An exciton in a square quantum well

An electron and a hole with m_h/m_e = 3 lie between hard walls at z = 0 and 1. With p their relative momentum in the plane and r their distance, H = ½p² − 0.375∂²/∂z_e² − 0.125∂²/∂z_h² − 1/r, in effective atomic units. In the continuum, enclose E, the lowest level with L_z = −1 that is even about the midplane, measured from ½π².

Bounds are rounded outwards (lower ones down, upper ones up), with the costs Δ rounded down, and θ and the lowest K up. Percentages come from the printed bounds, and the one after “at most” is rounded up.

With ρ the distance in the plane, 1/r ≤ 1/ρ gives the two-dimensional level n = 3/2, E ≥ −2/9.

Subband n is sin(nπz). The next six pairs of electron and hole subbands of even parity, (1, 3), (2, 2), (1, 5), (2, 4), (3, 1) and (3, 3), cost 2, 3, 6, 6, 6 and 8 times ½π² more than the lowest, or at least Δ = 9.86, 14.8, 29.6, 29.6, 29.6 and 39.4. Hydrogen's level n = 2 gives ⟨1/r⟩ ≤ √(2⟨K⟩)/2 for the whole kinetic energy K. The ratio of that bound to K's excess over the threshold falls as K grows. So in the higher subbands it is greatest at their lowest K, about 14.9, where it's √29.8/19.72 ≤ θ = 0.28. So 0.72Δ is left after the attraction. Let V(ρ) be the elements of 1/r from the lowest subband, with V₁ the diagonal one. Keeping that subband alone, the planar well of depth V₁ bounds E from above. Completing a square with each higher subband's remaining cost gives the deeper well W = V₁ + ΣV²/(0.72Δ), which bounds it from below. The table shows three of the V. Its W sums five, unrounded, and charges the rest of the variance to the sixth Δ.
ρ | 1/ρ | V₁ | V to (1, 3) | V to (2, 2) | V to (1, 5) | variance of 1/r | W | 0.98/ρ + 0.007
0.04 | 25.0 | 8.02 | −1.7 | 3.2 | −0.034 | 41 | 10.4 | 24.5
0.07 | 14.3 | 6.40 | −1.2 | 2.2 | −0.033 | 14 | 7.36 | 14.0
0.1 | 10.0 | 5.41 | −0.87 | 1.6 | −0.032 | 6.7 | 5.89 | 9.81
0.2 | 5.00 | 3.63 | −0.40 | 0.73 | −0.025 | 1.1 | 3.72 | 4.91
0.4 | 2.50 | 2.19 | −0.13 | 0.23 | −0.013 | 0.092 | 2.20 | 2.46
0.7 | 1.43 | 1.35 | −0.038 | 0.067 | −0.0053 | 0.0075 | 1.35 | 1.41
1 | 1.00 | 0.971 | −0.015 | 0.027 | −0.0024 | 0.0012 | 0.971 | 0.987
2 | 0.500 | 0.496 | −0.0022 | 0.0038 | −4.0e-4 | 2.5e-5 | 0.496 | 0.497
4 | 0.250 | 0.249 | −2.9e-4 | 5.0e-4 | −5.3e-5 | 4.3e-7 | 0.249 | 0.252
8 | 0.125 | 0.125 | −3.7e-5 | 6.3e-5 | −6.8e-6 | 6.9e-9 | 0.125 | 0.130
The last column is proved to exceed W, so E ≥ −0.007 − 0.98²/(2·1.5²) ≥ −0.221. The mean squared separation along z is 1·(1/6 − 1/π²) ≈ 0.0653, so far out V₁ ≈ 1/ρ − 0.0327/ρ³.

Fine staircases put V₁'s level between −0.214876 and −0.214814, so E ≤ −0.214814. All the V² add up to the variance of 1/r in the lowest subband, so W's sum can stop after a few terms, with the remainder charged to the next Δ:
terms | next Δ | lower | gap/binding | seconds
0 | 9.86 | −0.215041 | 0.11% | 0.7
1 | 14.8 | −0.214996 | 0.085% | 0.7
2 | 29.6 | −0.214978 | 0.076% | 0.7
3 | 29.6 | −0.214978 | 0.076% | 0.7
5 | 39.4 | −0.214977 | 0.076% | 0.7
So one subband misses at most 0.076% of the binding energy, which is taken at the upper bound. The staircases' own error is 38% of the last gap.

The one-subband state has ⟨ρ⟩ ≈ 3.11 and ⟨V₁⟩ ≈ 0.418, and ⟨V²⟩/Δ is 1.8e-4/9.86 ≈ 1.8e-5 for (1, 3), 5.9e-4/14.8 ≈ 4.0e-5 for (2, 2), 1.8e-6/29.6 ≈ 6.1e-8 for (1, 5), 1.7e-5/29.6 ≈ 5.7e-7 for (2, 4) and 1.8e-4/29.6 ≈ 6.1e-6 for (3, 1) (uncertified).

Scaling the width, with each E measured from its own subband:
width | θ | lower | upper | gap/binding
0.3 | 0.084 | −0.2213033 | −0.2212376 | 0.030%
0.6 | 0.17 | −0.2190279 | −0.2189490 | 0.036%
0.8 | 0.23 | −0.217097 | −0.216988 | 0.050%
1 | 0.28 | −0.214977 | −0.214814 | 0.076%
1.2 | 0.34 | −0.212759 | −0.212503 | 0.12%